A hexomino in the magnetic field B = 4

· ■ ■ ·
■ ■ ■ ■

These unit squares have the origin at the picture's lower left corner. Bound the lowest eigenvalue λ₁ of the continuum (−i∇ − A)², with curl A = B and hard walls.

Bounds, including that on |A|, are rounded outwards (lower ones down, upper ones up). Percentages come from the printed bounds.

The flux is 4×6/2π = 3.82 quanta. Take A = B(−0.7y + 0.6, 0.3x − 0.6).

hull corner | A/B | squared
(0, 0) | (0.6, −0.6) | 0.72
(4, 0) | (0.6, 0.6) | 0.72
(4, 1) | (−0.1, 0.6) | 0.37
(3, 2) | (−0.8, 0.3) | 0.73
(1, 2) | (−0.8, −0.3) | 0.73
(0, 1) | (−0.1, −0.6) | 0.37

So |A| ≤ 0.855B, and by the triangle inequality no √λₙ moves faster than 0.855 per unit of B. If the bound so carried for level n exceeds Ritz value n − 1, Lehmann–Goerisch restores tight lower bounds below n. Each step thus spends at least one level. At B = 0, where Lehmann–Goerisch starts the chain from Liu's bound on a higher level, 4.5027 ≤ λ₁ ≤ 4.5030. Each row carries one bound to the next field, checks it against the Ritz value below it, and encloses λ₁ there.

at the old B | new B | carried bound | Ritz | λ₁
λ₂₄ ≥ 65.05 | 0.02 | (√65.05 − 0.0171)² ≥ 64.77 | λ₂₃ ≤ 63.93 | 4.502 to 4.503
λ₂₃ ≥ 63.48 | 0.32 | (√63.48 − 0.2565)² ≥ 59.45 | λ₂₂ ≤ 58.62 | 4.509 to 4.511
λ₂₂ ≥ 58.08 | 0.34 | (√58.08 − 0.0171)² ≥ 57.81 | λ₂₁ ≤ 56.70 | 4.510 to 4.512
λ₂₀ ≥ 55.74 | 0.78 | (√55.74 − 0.3762)² ≥ 50.26 | λ₁₉ ≤ 49.81 | 4.545 to 4.546
λ₁₈ ≥ 49.09 | 0.94 | (√49.09 − 0.1368)² ≥ 47.19 | λ₁₇ ≤ 46.79 | 4.564 to 4.565
λ₁₇ ≥ 46.52 | 1.04 | (√46.52 − 0.0855)² ≥ 45.36 | λ₁₆ ≤ 45.11 | 4.577 to 4.579
λ₁₆ ≥ 44.89 | 1.2 | (√44.89 − 0.1368)² ≥ 43.07 | λ₁₅ ≤ 42.73 | 4.602 to 4.604
λ₁₅ ≥ 42.53 | 1.26 | (√42.53 − 0.0513)² ≥ 41.86 | λ₁₄ ≤ 41.42 | 4.613 to 4.614
λ₁₄ ≥ 41.14 | 1.32 | (√41.14 − 0.0513)² ≥ 40.48 | λ₁₃ ≤ 40.07 | 4.623 to 4.625
λ₁₃ ≥ 39.78 | 1.54 | (√39.78 − 0.1881)² ≥ 37.44 | λ₁₂ ≤ 37.18 | 4.667 to 4.668
λ₁₂ ≥ 36.91 | 1.88 | (√36.91 − 0.2907)² ≥ 33.46 | λ₁₁ ≤ 33.12 | 4.747 to 4.748
λ₁₁ ≥ 32.98 | 2.22 | (√32.98 − 0.2907)² ≥ 29.72 | λ₁₀ ≤ 29.53 | 4.842 to 4.844
λ₁₀ ≥ 29.34 | 2.46 | (√29.34 − 0.2052)² ≥ 27.15 | λ₉ ≤ 26.86 | 4.919 to 4.920
λ₉ ≥ 26.80 | 2.54 | (√26.80 − 0.0684)² ≥ 26.09 | λ₈ ≤ 25.86 | 4.946 to 4.947
λ₈ ≥ 25.75 | 2.88 | (√25.75 − 0.2907)² ≥ 22.88 | λ₇ ≤ 22.77 | 5.070 to 5.071
λ₇ ≥ 22.63 | 3.46 | (√22.63 − 0.4959)² ≥ 18.15 | λ₆ ≤ 17.95 | 5.315 to 5.316
λ₆ ≥ 17.92 | 3.62 | (√17.92 − 0.1368)² ≥ 16.78 | λ₅ ≤ 16.69 | 5.390 to 5.391
λ₅ ≥ 16.64 | 3.92 | (√16.64 − 0.2565)² ≥ 14.61 | λ₄ ≤ 14.48 | 5.538 to 5.539
λ₄ ≥ 14.43 | 4 | (√14.43 − 0.0684)² ≥ 13.91 | λ₃ ≤ 11.88 | 5.57920 to 5.57954

After 19 steps with 1121 quintic functions (6.5 s), 5.57920 ≤ λ₁ ≤ 5.57954, a width of 0.032% of the magnetic shift, which is about 5.57954 − 4.5027 = 1.07684. Also 8.685 ≤ λ₂ ≤ 8.687 and 11.86 ≤ λ₃ ≤ 11.88. The Landau bound λ₁ ≥ B reaches 72% of λ₁, and the diamagnetic bound, which is the field-free 4.5027, reaches 81%. Uncertified, the field-free state has the position covariance C ≈ [0.183, 0; 0, 0.133], so its shift B² det C/tr C ≈ 1.23 in the best linear gauge is 1.14 times the true one.